Conditions for an energy difference from 2-RDM bounds: 7 electrons in 7 orbitals of the radical O[As]F

The radical AsFHO (SMILES O[As]F). Bond lengths in Å: O–As 1.76. We keep 7 electrons in 7 localized ROHF/def2-SVP orbitals of the doublet, and freeze the other 44. Filled in the mean field: 1 = σ(O–As), 2 = s(As), 3 = p(O). Half filled: 4 = p(As). Empty: 5 = σ*(O–As), 6 = outer π(O–As), 7 = outer hybrid(As). Outer orbitals lie beyond the valence shells.

H = Σ h_pq E_pq + ½ Σ (pq|rs)(E_pq E_rs − δ_qr E_ps), where E_pq = a_p†a_q + b_p†b_q, and a and b annihilate up and down electrons. Our bounds are for this finite model, defined by these rounded integrals, with h_pq = h_qp, (pq|rs) = (qp|rs) = (rs|pq) and all others zero. Repulsion integrals under 15 were replaced by their mean field. All energies are in millihartree.
h11 = −3848, h22 = −2611, h33 = −3210, h44 = −2244, h55 = −2413, h66 = −1894, h77 = −1561, h12 = −159, h15 = −329, h17 = 81, h25 = 215, h27 = 98, h34 = 161, h36 = 439, h46 = −248, h57 = 210
(11|11) = 786, (11|22) = 309, (11|33) = 629, (11|44) = 329, (11|55) = 500, (11|66) = 543, (11|77) = 326, (22|22) = 487, (22|33) = 248, (22|44) = 397, (22|55) = 348, (22|66) = 276, (22|77) = 380, (33|33) = 700, (33|44) = 290, (33|55) = 416, (33|66) = 582, (33|77) = 270, (44|44) = 387, (44|55) = 340, (44|66) = 301, (44|77) = 344, (55|55) = 422, (55|66) = 392, (55|77) = 328, (66|66) = 519, (66|77) = 279, (77|77) = 340
(13|13) = 66, (15|15) = 113, (16|16) = 25, (17|17) = 21, (24|24) = 84, (25|25) = 43, (27|27) = 41, (34|34) = 37, (35|35) = 17, (36|36) = 133, (45|45) = 23, (46|46) = 32, (47|47) = 38, (56|56) = 26, (57|57) = 39
(11|12) = 24, (11|15) = 149, (11|17) = −15, (11|25) = −70, (11|34) = −66, (11|36) = −138, (11|46) = 81, (11|57) = −110, (22|15) = −46, (22|25) = 24, (22|27) = −60, (22|34) = 35, (22|46) = −32, (33|15) = 149, (33|17) = −33, (33|25) = −53, (33|34) = −107, (33|36) = −173, (33|46) = 89, (33|57) = −90, (44|15) = −25, (44|27) = −61, (44|34) = 25, (55|15) = 36, (55|25) = −37, (55|27) = −25, (55|34) = −15, (55|36) = −66, (55|46) = 32, (55|57) = −54, (66|15) = 106, (66|17) = −24, (66|25) = −41, (66|27) = −18, (66|34) = −72, (66|36) = −134, (66|46) = 67, (66|57) = −71, (77|15) = −19, (77|27) = −37, (77|34) = 18, (77|36) = −18
(12|25) = −18, (13|24) = 15, (13|35) = 18, (13|45) = −19, (13|56) = −34, (13|67) = 17, (15|17) = −38, (15|34) = −49, (15|36) = −84, (15|46) = 31, (15|57) = −32, (16|35) = −18, (17|36) = 32, (23|24) = 17, (24|26) = −19, (24|45) = −17, (24|47) = −45, (24|56) = −24, (25|46) = −23, (25|57) = 24, (34|36) = 51, (34|46) = −22, (34|57) = 20, (36|46) = −37, (36|57) = 30, (46|57) = −22

Let Δ be the energy of the lowest singlet with 8 electrons less that of the lowest doublet with 7, which is the energy of attaching an electron within these orbitals. The difference of two lower bounds only estimates Δ. A rigorous window takes each lower bound against the other state's upper bound, so its width is the sum of the two gaps. Which conditions narrow it? The variational 2-RDM (two-electron reduced density matrix) lower bound, or bootstrap, is a semidefinite program. Its unknowns are the one- and two-body moments (expectation values), and it minimizes ⟨H⟩ under conditions that the true state meets. The moments that it finds, the minimizer, need not be those of any state. They can be taken real, and averaged over spin rotations and the changes of orbitals' signs that leave H unchanged. For an open shell, averaging over rotations makes the program smaller but the bound weaker. We start with the sum rules ⟨N⟩ = 7, ⟨E_pq N⟩ = 7⟨E_pq⟩ and ⟨S²⟩ = ¾ for the doublet, or ⟨N⟩ = 8, ⟨E_pq N⟩ = 8⟨E_pq⟩ and ⟨S²⟩ = 0 for the singlet, and with ⟨O†O⟩ ≥ 0 for every O that removes two electrons (the P condition), adds two (Q) or moves one (G). At each step we try further conditions, going on to larger ones, up to a limit, if none gains much. We shortlist them by their results, and from that list keep for both states the cheapest that narrows the window at least two thirds as much as the best. Where a cost differs between the states we give the larger.

For orbital 1, say, α1 = a1†a1, β1 = b1†b1, α1′ = 1 − α1, n1 = E11, m1 = 2 − n1, q1 = n1 − 1, S1 is its spin, and z1, s1 and d1 project on zero, single and double occupation. Numbers are computed in floating point unless they are called proved. Proved bounds are rounded outwards. Unproved energies and gains can be off by 1 in their last digit, as we round them so that they add up. Working uses the printed numbers, an expectation value given without working uses the unrounded moments, and a 0 may be a small number rounded.

The upper bounds come from trial states. Their main configurations are given as the number of electrons in each orbital, with their weights rounded down.
With 7 electrons, the lowest doublet eigenvector is at −13127.603, with 2221000 97.2%, 1211110 0.38%, 2121001 0.36%, 0221200 0.33%, 1212100 0.29%, 2201020 0.27%.
With 8 electrons, the lowest singlet eigenvector is at −13071.431, with 2222000 97.7%, 1212110 0.37%, 2122001 0.33%, 0222200 0.31%, 2202020 0.26%, 2220200 0.17%.
They put Δ at 56.172.

Step 1. P, Q and G leave gaps of 10.148 and 5.056. So the difference of the two lower bounds has an error of +5.092, and the window on Δ has width 15.204.

We look at the doublet. We show a few of the moments, rounded, in units of 10⁻⁴. We mostly pick ones that differ a lot from the trial state's, or that a test below depends on.
moment | meaning | trial state | minimizer
d7 | outer hybrid(As) doubly occupied | 6 | 38
z2 | s(As) empty | 18 | 60
m1m2 | holes in σ(O–As) times holes in s(As) | 3 | 135
m2m3 | holes in s(As) times holes in p(O) | 4 | 156
S2·S4 | spin correlation of s(As) and p(As) | −27 | −38
S4·S7 | spin correlation of p(As) and outer hybrid(As) | −22 | −44
E63² | a pair from p(O) to outer π(O–As) | −1054 | −1313
Against the trial state, the minimizer changes the terms of H that move no electrons by +11.03. Among the others, it saves most on moving a pair from p(O) to outer π(O–As) (−3.45), then an electron from s(As) to outer hybrid(As) (−3.35), then two electrons from s(As) and p(As) to σ*(O–As) and outer π(O–As) (−2.63).

To find the numbered tests, we scan thousands of simple inequalities at the minimizer, and pick a few that it breaks, favouring short ones with a large estimated gain. For contrast, we sometimes add one that it meets.

(1) X = β4 + β7 − α7 takes integer values, so X(X − 1) ≥ 0.
⟨½X(X − 1)⟩ = ⟨α7 − β4α7 + β4β7 − α7β7⟩ = 49 − 40 + 10 − 38 = −19, which is impossible. The trial state gives 8.7. Mixing in 19/27.7 ≈ 69% of the trial state would repair it, so alone it can close at most that much of the gap.

(2) W = 2 S2·S4 + S2·S5 vanishes unless s(As) has an unpaired electron. If only orbital 4 has one too, W ≥ −3/2, and if only 5 has, W ≥ −¾. If both have, W is ¾ in the quartet and −¾ ± ½√3 in the doublets. So, rounding down, W ≥ −(13/8) s2.
⟨(13/8) s2 + 2 S2·S4 + S2·S5⟩ = (13/8)(16) + 2(−38) + (−13) = −63, which is impossible. The trial state gives 56. So alone it can close at most 63/119 ≈ 53% of the gap.

We look at the singlet.
moment | meaning | trial state | minimizer
m1n6 | holes in σ(O–As) times electrons in outer π(O–As) | 58 | 85
m3n6 | holes in p(O) times electrons in outer π(O–As) | 166 | 217
m3n7 | holes in p(O) times electrons in outer hybrid(As) | 5 | 110
n6n7 | electrons in outer π(O–As) times electrons in outer hybrid(As) | 6 | 137
E63² | a pair from p(O) to outer π(O–As) | −1046 | −1235
Against the trial state, the minimizer changes the terms of H that move no electrons by +6.26. Among the others, it saves most on moving a pair from p(O) to outer π(O–As) (−2.52), then two electrons from s(As) and p(As) to σ*(O–As) and outer π(O–As) (−1.58), then a pair from p(As) to outer hybrid(As) (−1.47).

Erdahl's T1 condition is ⟨O†O + OO†⟩ ≥ 0 for any sum O of products of three annihilators. The three-body terms cancel.
(3) This tests the amplitude for moving an electron from p(O) to p(As) with the T1 operators u = a1a3a6 and v = a1a4a6, writing (u,v) for ⟨u†v + vu†⟩.
(u,u) = ⟨α1α3α6 + α1′α3′α6′⟩ = ⟨α6 + α1′α3′ − α1′α6 − α3′α6⟩ = 72 + 8 − 18 − 62 = 0
(v,v) = ⟨α1α4α6 + α1′α4′α6′⟩ = ⟨α6 + α1′α4′ − α1′α6 − α4′α6⟩ = 72 + 13 − 18 − 41 = 26
(u,v) = ⟨−a4†a3α1′ + a4†a3α6⟩ = −1 + 17 = 16
For O = 3u − v, (O,O) = 9(0) + 26 − 6(16) = −70, which is impossible. The trial state gives 50.

T2 is like T1, but for products of a creator followed by two annihilators. T2′ extends T2 by letting each of its two squares add its own single annihilators, on any of the same orbitals, to O. Braces limit O to some orbitals. Three sets in braces give the orbitals for each of O's three factors. We can ask that a few orbitals have a positive reduced density matrix, with only the electron numbers and spins that the other orbitals can complete. Its higher moments are new unknowns, shared with any other condition on those orbitals.
A condition's cost is its number of Lagrange multipliers: one for an equation or inequality, and r(r + 1)/2 for each spin block with r rows, which makes 3724 for P, Q and G. Its gain is the rise in the bound when we add it and solve again.
To search for good orbitals for a type of condition, we estimate the gains of many choices for one state, solve with up to three of the most promising, and list the best for that state. Other candidates may just take the orbitals of a numbered test. In all we solve with 16 conditions, and list 10.
condition | cost | doublet's gain | singlet's gain | error | width
(2) alone | 1 | 0.203 | 0.000 | +4.889 | 15.001
(1) alone | 1 | 0.060 | 0.000 | +5.032 | 15.144
density matrix of {4,7} | 15 | 0.060 | 0.000 | +5.032 | 15.144
density matrix of {2,4,5} | 105 | 0.308 | 0.000 | +4.784 | 14.896
density matrix of {2,4,7} | 105 | 0.829 | 0.063 | +4.326 | 14.312
T1 on {1,2,5,7} | 220 | 0.647 | 0.316 | +4.761 | 14.241
T1 on {1,3,4,6} | 220 | 0.363 | 0.312 | +5.041 | 14.529
T2′ on {2,7}†{4,6}{2,5,7} | 673 | 1.676 | 0.131 | +3.547 | 13.397
T1 on {4,6}{1,2,5}{3,6,7} | 681 | 1.453 | 0.718 | +4.357 | 13.033
T2′ on {2,5,7}†{3,6}{3,4,6} | 711 | 0.351 | 0.396 | +5.137 | 14.457
We keep T2′ on {2,7}†{4,6}{2,5,7}, and the gaps become 8.472 and 4.925.

Step 2. The doublet has the larger gap.
moment | meaning | trial state | minimizer
m2m3 | holes in s(As) times holes in p(O) | 4 | 123
m2n6 | holes in s(As) times electrons in outer π(O–As) | 7 | 127
m3n6 | holes in p(O) times electrons in outer π(O–As) | 192 | 272
S4·S6 | spin correlation of p(As) and outer π(O–As) | −5 | −36
E63² | a pair from p(O) to outer π(O–As) | −1054 | −1343

The negative eigenvalues of the whole T1 matrix, over spin orbitals, add up to −1352 in those units, with most weight on products of the orbitals 136 (10%), 346 (6%), 156 (4%) and 137 (4%). Those of T2 add up to −5822, led by 5†36 (3%), 6†56 (3%), 6†46 (2%) and 6†36 (2%).

(4) X = α4 + α6 − α3′ takes integer values, so X(X − 1) ≥ 0.
⟨½X(X − 1)⟩ = ⟨α3′ − α3′α4 − α3′α6 + α4α6⟩ = 118 − 83 − 75 + 31 = −9, which is impossible. The trial state gives 3.1. So alone it can close at most 9/12.1 ≈ 74% of the gap.

(5) This tests the amplitude for moving two electrons from σ(O–As) and p(O) to p(As) and σ*(O–As) with the T1 operators u = a1a3a6, v = a1a4a6 and w = a4a5a6.
(u,u) = ⟨α1α3α6 + α1′α3′α6′⟩ = ⟨α6 + α1′α3′ − α1′α6 − α3′α6⟩ = 80 + 28 − 26 − 75 = 7
(v,v) = ⟨α1α4α6 + α1′α4′α6′⟩ = ⟨α1′ − α1′α4 − α1′α6 + α4α6⟩ = 100 − 51 − 26 + 31 = 54
(w,w) = ⟨α4α5α6 + α4′α5′α6′⟩ = ⟨1 − α4 − α5 − α6 + α4α5 + α4α6 + α5α6⟩ = 10000 − 5030 − 147 − 80 + 82 + 31 + 31 = 4887
(u,v) = ⟨−a4†a3α1′ + a4†a3α6⟩ = −(−14) + 10 = 24
(u,w) = ⟨a4†a5†a3a1⟩ = −257
(v,w) = ⟨a5†a1 − a5†a1α4 − a5†a1α6⟩ = −76 − 15 − 3 = −94
For O = 20u − 6v + w, (O,O) = 400(7) + 36(54) + 4887 − 240(24) + 40(−257) − 12(−94) = −5281, which is impossible. The trial state gives 2363. So alone it can close at most 5281/7644 ≈ 69% of the gap.

We solve with 14 conditions, and list 9.
condition | cost | doublet's gain | singlet's gain | error | width
(4) alone | 1 | 0.049 | 0.005 | +3.503 | 13.343
(5) alone | 1 | 0.296 | 0.171 | +3.422 | 12.930
(4) for every choice of orbitals | 35 | 0.086 | 0.008 | +3.469 | 13.303
T1 on {6}{1,5}{3,4} | 46 | 0.366 | 0.226 | +3.407 | 12.805
T1 on {1,2,5,7} | 220 | 0.301 | 0.263 | +3.509 | 12.833
density matrices of {1,5,7}, {3,4,6} and {4,5,6} | 315 | 0.657 | 0.366 | +3.256 | 12.374
density matrices of {2,5,7}, {3,4,6} and {3,6,7} | 315 | 0.702 | 0.841 | +3.686 | 11.854
T2′ on {1,2,5}†{4,6}{3,4,6} | 711 | 0.406 | 0.047 | +3.188 | 12.944
T1 on {3,4,6}{3,4,6}{1,2,5,7} | 744 | 2.135 | 1.121 | +2.533 | 10.141
We keep T1 on {3,4,6}{3,4,6}{1,2,5,7}, and the gaps become 6.337 and 3.804.

Step 3. The doublet has the larger gap.
moment | meaning | trial state | minimizer
n5 | electrons in σ*(O–As) | 211 | 274
m2n5 | holes in s(As) times electrons in σ*(O–As) | 79 | 196
m3n6 | holes in p(O) times electrons in outer π(O–As) | 192 | 232
m3q4 | holes in p(O) times excess electrons in p(As) | 74 | 130
E52E64 | electrons from s(As) to σ*(O–As) and from p(As) to outer π(O–As) | 266 | 721

(6) This tests the amplitude for moving two electrons from σ(O–As) and σ*(O–As) to p(O) and outer π(O–As) with the T1 operators u = a3a4a6, v = a1a4a5 and w = a2a3a7.
(u,u) = ⟨α3α4α6 + α3′α4′α6′⟩ = ⟨α3′ − α3′α4 − α3′α6 + α4α6⟩ = 120 − 93 − 67 + 35 = −5, which is already impossible
(v,v) = ⟨α1α4α5 + α1′α4′α5′⟩ = ⟨α1′ − α1′α4 − α1′α5 + α4α5⟩ = 97 − 66 − 92 + 88 = 27
(w,w) = ⟨α2α3α7 + α2′α3′α7′⟩ = ⟨α7 + α2′α3′ − α2′α7 − α3′α7⟩ = 38 + 18 − 23 − 8 = 25
(u,v) = ⟨a3†a6†a5a1⟩ = 6
(u,w) = ⟨−a4†a6†a7a2⟩ = 6
(v,w) = 0
For O = 5u − v − w, (O,O) = 25(−5) + 27 + 25 − 10(6) − 10(6) + 2(0) = −193, which is impossible. The trial state gives 60. So alone it can close at most 193/253 ≈ 76% of the gap.

(7) The spin of σ(O–As) can couple to s(As) only while that holds one electron, and S1·S2 is −¾ in a singlet and ¼ in a triplet. So S1·S2 ≤ ¼ s2.
⟨¼ s2 − S1·S2⟩ = ¼(73) − 12 = 6.25, so it holds. The trial state gives 18.4.

We solve with 28 conditions, and list 10. From a long list like this one we also drop some at random, but never the best of all for that state.
condition | cost | doublet's gain | singlet's gain | error | width
(6) alone | 1 | 0.113 | 0.080 | +2.500 | 9.948
density matrix of {1,2} | 15 | 0.016 | 0.000 | +2.517 | 10.125
density matrix of {2,5,7} | 105 | 0.236 | 0.490 | +2.787 | 9.415
T1 on {1,2,5,7} | 220 | 0.436 | 0.270 | +2.367 | 9.435
T1 on {1,3}{2,4}{5,6,7} | 378 | 0.151 | 0.139 | +2.521 | 9.851
T2′ on {1,2,7} | 606 | 0.045 | 0.029 | +2.517 | 10.067
T1 on {1,2,3,5,7} | 875 | 0.733 | 0.319 | +2.119 | 9.089
density matrices of {1,2,5,7} and {3,4,5,6} | 1886 | 1.718 | 1.825 | +2.640 | 6.598
T1 on {1,2,4,5,6,7} | 2695 | 1.203 | 0.933 | +2.263 | 8.005
T2′ on {1,2,5,7} | 2928 | 0.592 | 0.795 | +2.736 | 8.754
We keep the density matrices of {1,2,5,7} and {3,4,5,6}, and the gaps become 4.619 and 1.979.

Step 4. The doublet has the larger gap.
moment | meaning | trial state | minimizer
m1m2 | holes in σ(O–As) times holes in s(As) | 3 | 66
m2m3 | holes in s(As) times holes in p(O) | 4 | 75
m2n5 | holes in s(As) times electrons in σ*(O–As) | 79 | 171
E52E64 | electrons from s(As) to σ*(O–As) and from p(As) to outer π(O–As) | 266 | 668
E71E63 | electrons from σ(O–As) to outer hybrid(As) and from p(O) to outer π(O–As) | −388 | −662

Doublet or quartet limits O to that spin.
We solve with 13 conditions, and list 8.
condition | cost | doublet's gain | singlet's gain | error | width
density matrix of {2,4,5,7} | 943 | 1.072 | 0.240 | +1.808 | 5.286
T2′ on {3,4,5,6}†{1,2,5}{1,2,5} | 1254 | 0.022 | 0.000 | +2.618 | 6.576
T1 on {1,2,4,5,6,7} | 2695 | 0.329 | 0.161 | +2.472 | 6.108
quartet T2 on {1,2,4,5,6,7} | 4095 | 0.229 | 0.192 | +2.603 | 6.177
quartet T2 on {1,3,4,5,6,7} | 4095 | 0.077 | 0.231 | +2.794 | 6.290
all of T1 | 6958 | 1.083 | 0.759 | +2.316 | 4.756
T2 on {1,2,4,5,6,7}†{1,4,6}{2,4,5,7} | 11802 | 0.559 | 0.098 | +2.179 | 5.941
T2′ on {1,2,3,4,5}†{1,2,5}{2,4,5,6,7} | 12270 | 0.462 | 0.118 | +2.296 | 6.018
We keep the density matrix of {2,4,5,7}, and the gaps become 3.547 and 1.739.

Step 5. The doublet has the larger gap.
moment | meaning | trial state | minimizer
m2 | holes in s(As) | 103 | 139
m2m3 | holes in s(As) times holes in p(O) | 4 | 68
m2n6 | holes in s(As) times electrons in outer π(O–As) | 7 | 70
E52E64 | electrons from s(As) to σ*(O–As) and from p(As) to outer π(O–As) | 266 | 596
E71E63 | electrons from σ(O–As) to outer hybrid(As) and from p(O) to outer π(O–As) | −388 | −572

condition | cost | doublet's gain | singlet's gain | error | width
density matrices of {1,2,3}, {1,2,4}, {1,2,6} and {1,3,4} | 420 | 0.000 | 0.000 | +1.808 | 5.286
all of T1 | 6958 | 0.700 | 0.632 | +1.740 | 3.954
T2′ on {2,3,4,5,6} | 10455 | 0.264 | 0.049 | +1.593 | 4.973
We keep all of T1, and the gaps become 2.847 and 1.107.

In one more step we find no promising test that differs much from the earlier ones. We solve with 6 conditions, but the one that we would keep narrows the window by only 9%. We stop without it.

For comparison, P, Q and G would leave 4.023 and 2.117 with all of T1 at a cost of 6958, or 0.267 and 0.074 with all of T2′ at a cost of 74781.

For the member of the multiplet with Sz = S, which S₊ annihilates, instead of the average over rotations, P, Q and G alone would cost 10675 and leave an energy gap of 6.087 for the doublet.

For the conditions that we kept, the Lagrange multipliers write H as a constant plus terms with nonnegative expectation values (a sum-of-squares certificate, too long to print). Rounding them and the trial states, checking in exact arithmetic and rounding the result outwards proves −13130.452 ≤ E(doublet) ≤ −13127.603 and −13072.539 ≤ E(singlet) ≤ −13071.430.
So 55.064 ≤ Δ ≤ 59.022.